Casimir inequalities for a spin-(½, 3/2, 3/2, ½) Heisenberg strip with four sites, one square and two pendant spins per cell

Each cell n ∈ ℤ has spins aₙ, bₙ, cₙ and dₙ of lengths ½, 3/2, 3/2 and ½ (ħ = 1), and

H = Σₙ [4 (aₙ·bₙ + cₙ·dₙ + bₙ·cₙ) + 3 (bₙ·bₙ₊₁ + cₙ·cₙ₊₁)].

Bound the ground-state energy per cell, e, in exact rationals by adding angular momenta.

Bounds are rounded outwards (lower ones down, upper ones up). The gap and percentages come from the printed bounds.

Averaged over n, let x = ⟨aₙ·bₙ + cₙ·dₙ⟩/2, y = ⟨bₙ·cₙ⟩ and z = ⟨bₙ·bₙ₊₁ + cₙ·cₙ₊₁⟩/2, so that e = 8x + 4y + 6z. A block here is two groups of spins, with one coupling inside each and one between them. The pairs in a group of total length A add up to [A(A + 1) − Σs(s + 1)]/2, and groups of lengths A ≥ B have a scalar product in [−B(A + 1), AB]. A block's lowest level, averaged over its images under the lattice's symmetries, is a linear inequality on the means, and a linear program combines these.

Single bonds give x ≥ −5/4, y ≥ −15/4 and z ≥ −15/4, so e ≥ −10 − 15 − 45/2 = −95/2 = −47.5.

Blocks of three spins:
- b₁·(c₁ + b₂) ≥ −3/2×(3 + 1), so y + z ≥ −6 (the last optimum had −15/2).
- b₂·(b₁ + b₃) ≥ −3/2×(3 + 1), so z ≥ −3 (was −15/4).
Then e = 8x + 4(y + z) + 2z ≥ −10 − 24 − 6 = −40. An optimal point is x = −5/4, y = −3, z = −3.

Blocks of four spins:
- b₁·(a₁ + c₁ + b₂) ≥ −3/2×(7/2 + 1), so x + y + z ≥ −27/4 (was −29/4).
- b₂·(b₁ + c₂ + b₃) ≥ −3/2×(9/2 + 1), so y + 2z ≥ −33/4 (was −9).
Then e = 6x + 2(x + y + z) + 2(y + 2z) ≥ −15/2 − 27/2 − 33/2 = −75/2 = −37.5. An optimal point is x = −5/4, y = −11/4, z = −11/4.

Blocks of five spins:
- b₂·(b₁ + a₂ + c₂ + b₃) ≥ −3/2×(5 + 1), so x + y + 2z ≥ −9 (was −19/2).
Then e = 4x + 2(x + y + z) + 2(x + y + 2z) ≥ −5 − 27/2 − 18 = −73/2 = −36.5. An optimal point is x = −5/4, y = −13/4, z = −9/4. Such blocks of six gain nothing in x, y and z alone.

All two-group blocks of up to six among nine consecutive spins (ordered a₁, b₁, c₁, d₁, a₂, …), with 16 unknowns, stay at −73/2.

From above, take products of blocks in which two groups at full length are coupled to their least total spin. The projection theorem gives the moments, and a bond between blocks has their product. Periods of 1 and 2 cells were searched.
- Single spins, repeated every two cells: point a₁, c₁, b₂, d₂ up and b₁, d₁, a₂, c₂ down. Then x = −3/4, y = −9/4 and z = −9/4, so e ≤ −57/2 = −28.5.
- Pairs: nothing lower was found.
- Up to five spins: nothing lower was found.

Numerically, locally translation-invariant density matrices on 8 spins certify e ≥ −36.484 (2 s for the best cluster tried), and a matrix-product state of bond dimension 32 certifies e ≤ −33.188 (2 s). The gap between the rational bounds −73/2 and −57/2 is 8.00, about 24% of |e| ≈ 33.188.

The matrix-product state has x = −1.0300, y = −2.6649 and z = −2.3814 (uncertified). Its excess over −73/2, which includes its own error, is the sum of each inequality's slack times its multiplier:

inequality | slack | multiplier | product
x ≥ −5/4 | 0.2200 | 4 | 0.8800
x + y + z ≥ −27/4 | 0.6737 | 2 | 1.3474
x + y + 2z ≥ −9 | 0.5423 | 2 | 1.0846

These products, from the rounded means, add up to 3.3120.

With coupling J on the z bonds, e = 8x + 4y + 2Jz. Other blocks then matter too:
- b₁·(a₁ + c₁) ≥ −3/2×(2 + 1), so x + y ≥ −9/2.
- b₂·(b₁ + a₂ + b₃) ≥ −3/2×(7/2 + 1), so x + 2z ≥ −27/4.

J | optimal x, y, z | e ≥
0 to 4 | −5/4, −13/4, −9/4 | −23 − (9/2)J
4 to 8 | −5/4, −9/4, −11/4 | −19 − (11/2)J
8 to 16 | −3/4, −9/4, −3 | −15 − 6J